Ground state of a quantum tree with six Dirichlet ends

The wires are AB, BC, CD, CE, DF, DG, GH, HI, HJ, IK, JL, KN, LM, BO, GO, IO, JO, KO, LO of length 1. On each, the Hamiltonian is −d²/dx². At an end marked O, ψ = 0. At the vertices A to N, ψ is continuous and its outgoing slopes add up to zero. Bound the lowest level λ₁.

Bounds are rounded outwards (lower ones down, upper ones up), and the tabulated energies are rounded up. Gaps come from the printed bounds.

The total length is 19, and cutting AB, CE, DF, KN or LM would isolate a part from O, so rearrangement onto an interval with one free end gives λ₁ ≥ π²/1444 ≥ 0.00683.

The torsion function w solves −w″ = 1. Its vertex values, named after the vertices, obey Σ(own − neighbour's)/ℓ = Σℓ/2, summed over a vertex's wires, of lengths ℓ:

2A − 2B = 1
−2A + 6B − 2C = 3
−2B + 6C − 2D − 2E = 3
−2C + 6D − 2F − 2G = 3
−2C + 2E = 1
−2D + 2F = 1
−2D + 6G − 2H = 3
−2G + 6H − 2I − 2J = 3
−2H + 6I − 2K = 3
−2H + 6J − 2L = 3
−2I + 6K − 2N = 3
−2J + 6L − 2M = 3
−2L + 2M = 1
−2K + 2N = 1

So (A, B, C, D, E, F, G, H, I, J, K, L, M, N) = (687, 608, 900, 876, 979, 955, 536, 495, 356, 356, 336, 336, 415, 415)/158.

wire | ℓ | w, with x from the first end | maximum | ∫w | ∫w²
AB | 1 | 687/158 − x²/2 | 4.348 at A | 4.1814 | 17.51
BC | 1 | 304/79 + 371x/158 − x²/2 | 5.696 at C | 4.8555 | 23.86
CD | 1 | 450/79 + 55x/158 − x²/2 | 5.757 at x = 55/158 | 5.7036 | 32.53
CE | 1 | 450/79 + x − x²/2 | 6.196 at E | 6.0295 | 36.38
DF | 1 | 438/79 + x − x²/2 | 6.044 at F | 5.8776 | 34.57
DG | 1 | 438/79 − 261x/158 − x²/2 | 5.544 at D | 4.5517 | 21.11
GH | 1 | 268/79 + 19x/79 − x²/2 | 3.421 at x = 19/79 | 3.3460 | 11.20
HI | 1 | 495/158 − 30x/79 − x²/2 | 3.133 at H | 2.7764 | 7.77
HJ | 1 | 495/158 − 30x/79 − x²/2 | 3.133 at H | 2.7764 | 7.77
IK | 1 | 178/79 + 59x/158 − x²/2 | 2.323 at x = 59/158 | 2.2732 | 5.17
JL | 1 | 178/79 + 59x/158 − x²/2 | 2.323 at x = 59/158 | 2.2732 | 5.17
KN | 1 | 168/79 + x − x²/2 | 2.627 at N | 2.4599 | 6.07
LM | 1 | 168/79 + x − x²/2 | 2.627 at M | 2.4599 | 6.07
BO | 1 | 304/79 − 529x/158 − x²/2 | 3.848 at B | 2.0074 | 5.26
GO | 1 | 268/79 − 457x/158 − x²/2 | 3.392 at G | 1.7795 | 4.13
IO | 1 | 178/79 − 277x/158 − x²/2 | 2.253 at I | 1.2099 | 1.89
JO | 1 | 178/79 − 277x/158 − x²/2 | 2.253 at J | 1.2099 | 1.89
KO | 1 | 168/79 − 257x/158 − x²/2 | 2.127 at K | 1.1466 | 1.69
LO | 1 | 168/79 − 257x/158 − x²/2 | 2.127 at L | 1.1466 | 1.69

For a positive function, the least value of −w″/w is a lower bound (Barta), so λ₁ ≥ 1/max w ≥ 0.1613. As a trial state, w gives λ₁ ≤ ∫w/∫w² ≈ 58.06/231.7, at most 0.2506.

Grounding one more vertex (ψ = 0 there) gives a lowest level of at most λ₂. The new torsion function peaks at 5.181 for A, 4.306 for B, 5/2 for C, 5/2 for D, 3.991 for E, 4.120 for F, 9/2 for G, 11/2 for H, 5.964 for I, 5.964 for J, 6.110 for K, 6.110 for L, 6.155 for M and 6.155 for N. With C grounded it has A = 3/2, B = 1, D = 2, E = 1/2, F = 5/2, G = 2, H = 5/2, I = 2, J = 2, K = 2, L = 2, M = 5/2, N = 5/2 and peaks at F, at H, at M and at N, so Barta gives λ₂ ≥ 0.400.

With more digits, the energy of w is 58.064/231.75 ≈ 0.25055, and its variance is 19/231.75 − 0.25055² ≈ 0.01921. Temple's bound is 0.25055 − 0.01921/(0.4 − 0.25055), so λ₁ ≥ 0.1220, no better than Barta's 0.1613. Each further step solves −v″ = w and replaces w by v. The table gives its energy and variance, and Temple's bound both with λ₂ ≥ 0.4 and with λ₂ ≥ 0.527, which an exact count of levels proves.

step | upper | variance | lower, with 0.4 | with 0.527 | smaller gap/upper | time so far
1 | 0.2506 | 0.01921 | 0.1220 | 0.1810 | 28% | <1 ms
2 | 0.22222 | 0.00184 | 0.2118 | 0.2161 | 2.8% | 3 ms
3 | 0.217413 | 0.000303 | 0.21575 | 0.21643 | 0.45% | 6 ms
4 | 0.216613 | 5.02×10⁻⁵ | 0.21633 | 0.21645 | 0.075% | 9 ms